Stability against breakup of a negative biexciton with hole masses 10 and 2 and electron masses 10, 2 and 1 in a plane

Five point charges move in a continuous plane, with H = Σ pᵢ²/2mᵢ + Σᵢ<ⱼ qᵢqⱼ/rᵢⱼ and ħ = 1. Particles 1 to 5 have charges +1, −1, +1, −1, −1 and masses 10, 10, 2, 2, 1. E is the bottom of the spectrum, at zero total momentum. Labels such as 12 name groups of particles. Is there a bound state, and by how much?

All bounds are rounded outwards (lower ones down, upper ones up). Percentages come from the printed numbers and, except the first trial function's, are rounded down.

By the HVZ theorem the continuum starts at the lowest breakup into two fragments. A trial energy proves binding only against lower bounds on those. A fragment with no attraction counts as 0, and a pair with attraction −g/r and ν = 1/mᵢ + 1/mⱼ has −2g²/ν. Triples are bounded below by a verified local energy (Barta) or by their pairs, and quadruples by a splitting into triples. Upper bounds come from Gaussians or from their own breakups. Rounded outwards:
12: g = 1, ν = 0.2, energy −10
14: g = 1, ν = 0.6, energy [−3.3334, −3.3333]
15: g = 1, ν = 1.1, energy [−1.8182, −1.8181]
23: g = 1, ν = 0.6, energy [−3.3334, −3.3333]
34: g = 1, ν = 1, energy −2
35: g = 1, ν = 1.5, energy [−1.3334, −1.3333]
123: [−10.0150, −10.0000], not shown to be below its pair 12
124: [−10.0150, −10.0000], not shown to be below its pair 12
125: [−10.0140, −10.0000], not shown to be below its pair 12
134: [−3.3765, −3.3565], at least 0.69% below its pair 14
135: [−1.9141, −1.8974], at least 4.3% below its pair 15
145: [−3.3463, −3.3352], at least 0.053% below its pair 14
234: [−3.3765, −3.3565], at least 0.69% below its pair 23
235: [−3.3468, −3.3333], not shown to be below its pair 23
345: [−2.0249, −2.0160], at least 0.80% below its pair 34
1234: [−12.6281, −12.0075]
1235: [−11.6154, −11.3333]
1245: [−10.0264, −10.0000]
1345: [−5.6618, −4.8297]
2345: [−3.4658, −3.3565]

The breakups are:
fragments | their charges | energy
345 + 12 | −1, 0 | [−12.0249, −12.0160]
1234 + 5 | 0, −1 | [−12.6281, −12.0075]
125 + 34 | −1, 0 | [−12.0140, −12.0000]
1235 + 4 | 0, −1 | [−11.6154, −11.3333]
124 + 35 | −1, 0 | [−11.3484, −11.3333]
123 + 45 | +1, −2 | [−10.0150, −10.0000]
1245 + 3 | −2, +1 | [−10.0264, −10.0000]
145 + 23 | −1, 0 | [−6.6797, −6.6685]
235 + 14 | −1, 0 | [−6.6802, −6.6666]
234 + 15 | −1, 0 | [−5.1947, −5.1746]
1345 + 2 | 0, −1 | [−5.6618, −4.8297]
134 + 25 | +1, −2 | [−3.3765, −3.3565]
2345 + 1 | −2, +1 | [−3.4658, −3.3565]
135 + 24 | +1, −2 | [−1.9141, −1.8974]
245 + 13 | −3, +2 | 0
The threshold is in [−12.6281, −12.0160].

A first trial function is exp(−Σ aᵢⱼrᵢⱼ²), with a₁₂ = 39, a₁₄ = 0.029, a₁₅ = 0.0087, a₂₃ = 0.029, a₃₄ = 1.6, a₃₅ = 0.0047 and the rest zero. Its kinetic energy is Σaν ≈ (39 × 0.2 + 0.029 × 0.6 + 0.0087 × 1.1 + 0.029 × 0.6 + 1.6 × 1 + 0.0047 × 1.5) ≈ 9.45. Each ⟨1/r⟩ is √(2π/Ω), where Ω is the pair's resistance in a network of conductances aᵢⱼ: Ω₁₂ = 0.02563, Ω₁₃ = 16.53, Ω₁₄ = 16.56, Ω₁₅ = 76.66, Ω₂₃ = 16.53, Ω₂₄ = 16.56, Ω₂₅ = 76.68, Ω₃₄ = 0.6191, Ω₃₅ = 81.59, Ω₄₅ = 81.83. The potential energy is −15.66 + 0.6165 − 0.6160 − 0.2863 − 0.6165 + 0.6160 + 0.2863 − 3.186 − 0.2775 + 0.2771 ≈ −18.85. The total, about −9.40, is 26% short of −12.6281.

Sums of such Gaussians, with every aᵢⱼ locally optimized as a random search adds terms, under a growing cap on their widths, give in ball arithmetic the upper bounds U. Margins are relative, and rounded down.
Gaussians | U | margin below −12.6281 | below −12.0160 (no proof) | seconds
1 | −9.40 | −25.6% | −21.8% | 0.2
4 | −11.70 | −7.35% | −2.63% | 0.5
12 | −11.97 | −5.22% | −0.383% | 1.3
35 | −12.0015 | −4.97% | −0.121% | 2.6
100 | −12.0150 | −4.86% | −0.00833% | 6.2
300 | −12.0285 | −4.75% | 0.104% | 22

The best U is 0.013 below the fragments' own upper bound, but two upper bounds prove nothing. Binding stays unproved until 1234 + 5 can be shown to lie above −12.0285. A separate splitting of H into triples gives E ≥ −13.696, so the binding energy is at most 1.68.

In the last trial state (⟨1/r⟩ is rounded so as to raise the energy, and ⟨r⟩ is uncertified):
pairs | qᵢqⱼ | ⟨1/r⟩ | ⟨r⟩ | ⟨r⟩ of the pair alone
12 | −1 | 19.885 | 0.101 | 0.100
13 | +1 | 1.0377 | 2.05 | –
14 | −1 | 1.0932 | 2.06 | 0.300
15 | −1 | 0.52652 | 3.65 | 0.550
23 | −1 | 1.1019 | 2.05 | 0.300
24 | +1 | 1.0297 | 2.06 | –
25 | +1 | 0.51793 | 3.66 | –
34 | −1 | 3.8233 | 0.539 | 0.500
35 | −1 | 0.79167 | 3.30 | 0.750
45 | +1 | 0.58035 | 3.38 | –